Lowest level of a polyomino of 17 squares with repulsive walls

· · · · A ·
· · · · B C
· D E F G H
· I J K L M
N O P Q · ·

In the union of these 17 unit squares, a particle has the energy ∫|∇ψ|² + ∮αψ², so that ∂ψ/∂n + αψ = 0 on the boundary. Here α = 1 on every wall. Bound the lowest eigenvalue λ, in the continuum. Then bound the probabilities of some well-occupied squares.

Bounds, including those on probabilities, are rounded outwards (lower ones down, upper ones up). Gaps and the probabilities' ranges come from the printed bounds.

A constant ψ gives λ ≤ (1×22)/17 = 22/17. Along a straight run of squares, the energy per unit probability is at least the lowest level of an interval with the same length and end coefficients.

direction | runs | length | α at the ends | level ≥
along x | A | 1 | 1, 1 | 1.7070
along x | BC | 2 | 1, 1 | 0.7401
along x | DEFGH, IJKLM | 5 | 1, 1 | 0.2087
along x | NOPQ | 4 | 1, 1 | 0.2899
along y | ABGL | 4 | 1, 1 | 0.2899
along y | CHM, DIO, EJP, FKQ | 3 | 1, 1 | 0.4340
along y | N | 1 | 1, 1 | 1.7070

No square's two runs are cheaper than G's, so slicing gives λ ≥ 0.4986.

From above, try a piecewise bilinear ψ with these corner values:

 ·  ·  ·  ·  2  1  ·
 ·  ·  ·  ·  4  6  4
 ·  5 10 11 11 12  7
 ·  9 16 19 18 14  7
 2  8 16 18 13  8  4
 3  6  9 10  6  ·  ·

Summed over A to Q, ∫|∇ψ|² = (84 + 268 + 204 + 370 + 322 + 340 + 160 + 226 + 340 + 40 + 124 + 304 + 312 + 132 + 328 + 352 + 460)/6 = 2183/3 and ∫ψ² = (420 + 2584 + 1992 + 3784 + 7216 + 8002 + 6880 + 3712 + 5572 + 10732 + 10462 + 6472 + 2604 + 876 + 3580 + 6496 + 5200)/36 = 21646/9. The integral of ψ² is 1147 where α = 1. So λ ≤ 8436/10823 ≤ 0.7795.

Hersch's method gives each shared edge its own number p, and adds p∫ψ² over that edge to the energy on one side and −p∫ψ² on the other, which changes nothing in total. Each square then separates into intervals with these Robin coefficients at their ends (α at walls), and λ is at least the lowest square's level. The table gives each interval's two coefficients and its ground state, with rounded constants and coordinates measured within the square, and adds up the exact levels, each rounded down.

square | x ends: ground state | y ends: ground state | level ≥
A | (1, 1): cos(1.31x − 0.65) | (−0.988, 1): sinh(0.986(1−y) + 2.5) | 1.7070 − 0.9724 = 0.7346
B | (1, 0.206): cos(0.993x − 0.79) | (−0.639, 0.988): sinh(0.503(1−y) + 0.56) | 0.9865 − 0.2534 = 0.7331
C | (−0.206, 1): cos(0.680x + 0.29) | (−0.333, 1): sin(0.522(1−y) + 0.48) | 0.4618 + 0.2723 = 0.7341
D | (1, −0.329): sin(0.528x + 0.49) | (−0.211, 1): cos(0.674y + 0.30) | 0.2785 + 0.4546 = 0.7331
E | (0.329, −0.049): cos(0.491x − 0.59) | (−0.184, 1): cos(0.702y + 0.26) | 0.2410 + 0.4932 = 0.7342
F | (0.049, 0.075): cos(0.350x − 0.14) | (−0.099, 1): cos(0.781y + 0.13) | 0.1225 + 0.6106 = 0.7331
G | (−0.075, 0.311): cos(0.444x + 0.17) | (0.011, 0.639): cos(0.732y − 0.015) | 0.1969 + 0.5364 = 0.7333
H | (−0.311, 1): sin(0.553(1−x) + 0.51) | (0.121, 0.333): cos(0.654y − 0.18) | 0.3061 + 0.4276 = 0.7337
I | (1, −0.314): sin(0.549x + 0.50) | (0.238, 0.211): cos(0.658y − 0.35) | 0.3016 + 0.4325 = 0.7341
J | (0.314, 0.015): cos(0.548x − 0.52) | (0.267, 0.184): cos(0.658y − 0.39) | 0.3001 + 0.4330 = 0.7331
K | (−0.015, 0.284): cos(0.493x + 0.030) | (0.439, 0.099): cos(0.700y − 0.56) | 0.2426 + 0.4904 = 0.7330
L | (−0.284, 0.408): sin(0.0883(1−x) + 0.21) | (1, −0.011): cos(0.852y − 0.87) | 0.0078 + 0.7261 = 0.7339
M | (−0.408, 1): sin(0.392(1−x) + 0.37) | (1, −0.121): cos(0.762y − 0.92) | 0.1534 + 0.5808 = 0.7342
N | (1, −0.988): sinh(0.986x + 2.5) | (1, 1): cos(1.31y − 0.65) | −0.9724 + 1.7070 = 0.7346
O | (0.988, −0.299): sin(0.565x + 0.52) | (1, −0.238): sin(0.645y + 0.57) | 0.3187 + 0.4154 = 0.7341
P | (0.299, 0.084): cos(0.601x − 0.46) | (1, −0.267): sin(0.610y + 0.55) | 0.3608 + 0.3726 = 0.7334
Q | (−0.084, 1): cos(0.794x + 0.11) | (1, −0.439): sin(0.320y + 0.31) | 0.6307 + 0.1026 = 0.7333

Hence λ ≥ 0.7330, set by K. Subdividing tightens this. Each row below uses the optimal p on its grid for the lower bound, and Rayleigh–Ritz with piecewise biquadratic functions for the upper one. Graded parts grow as 1:3:5:… from both ends.

parts per side | numbers p | functions | lower | upper | gap/upper | time
1 | 23 | 91 | 0.7335 | 0.7403 | 0.92% | 5 ms
2 equal | 114 | 317 | 0.7373 | 0.7397 | 0.32% | 10 ms
4 graded | 500 | 1177 | 0.73875 | 0.73948 | 0.099% | 30 ms
8 graded | 2088 | 4529 | 0.73924 | 0.73945 | 0.028% | 0.1 s
16 graded | 8528 | 17761 | 0.739388 | 0.739438 | 0.0068% | 0.6 s

Add a potential ±v where the ground state has probability P. As a trial state it gives λ(±v) ≤ λ ± vP, so with λ ≤ 0.739438, Hersch's lower bounds on λ(+v) and λ(−v) confine P.

place | v | λ(+v) ≥ | λ(−v) ≥ | proved range of P | best trial state
J | 0.05 | 0.745494 | 0.733079 | 12.1% to 12.8% | 12.4%
K | 0.05 | 0.745370 | 0.733237 | 11.8% to 12.5% | 12.1%
F | 0.05 | 0.744096 | 0.734515 | 9.3% to 9.9% | 9.6%
E | 0.05 | 0.743576 | 0.735026 | 8.2% to 8.9% | 8.6%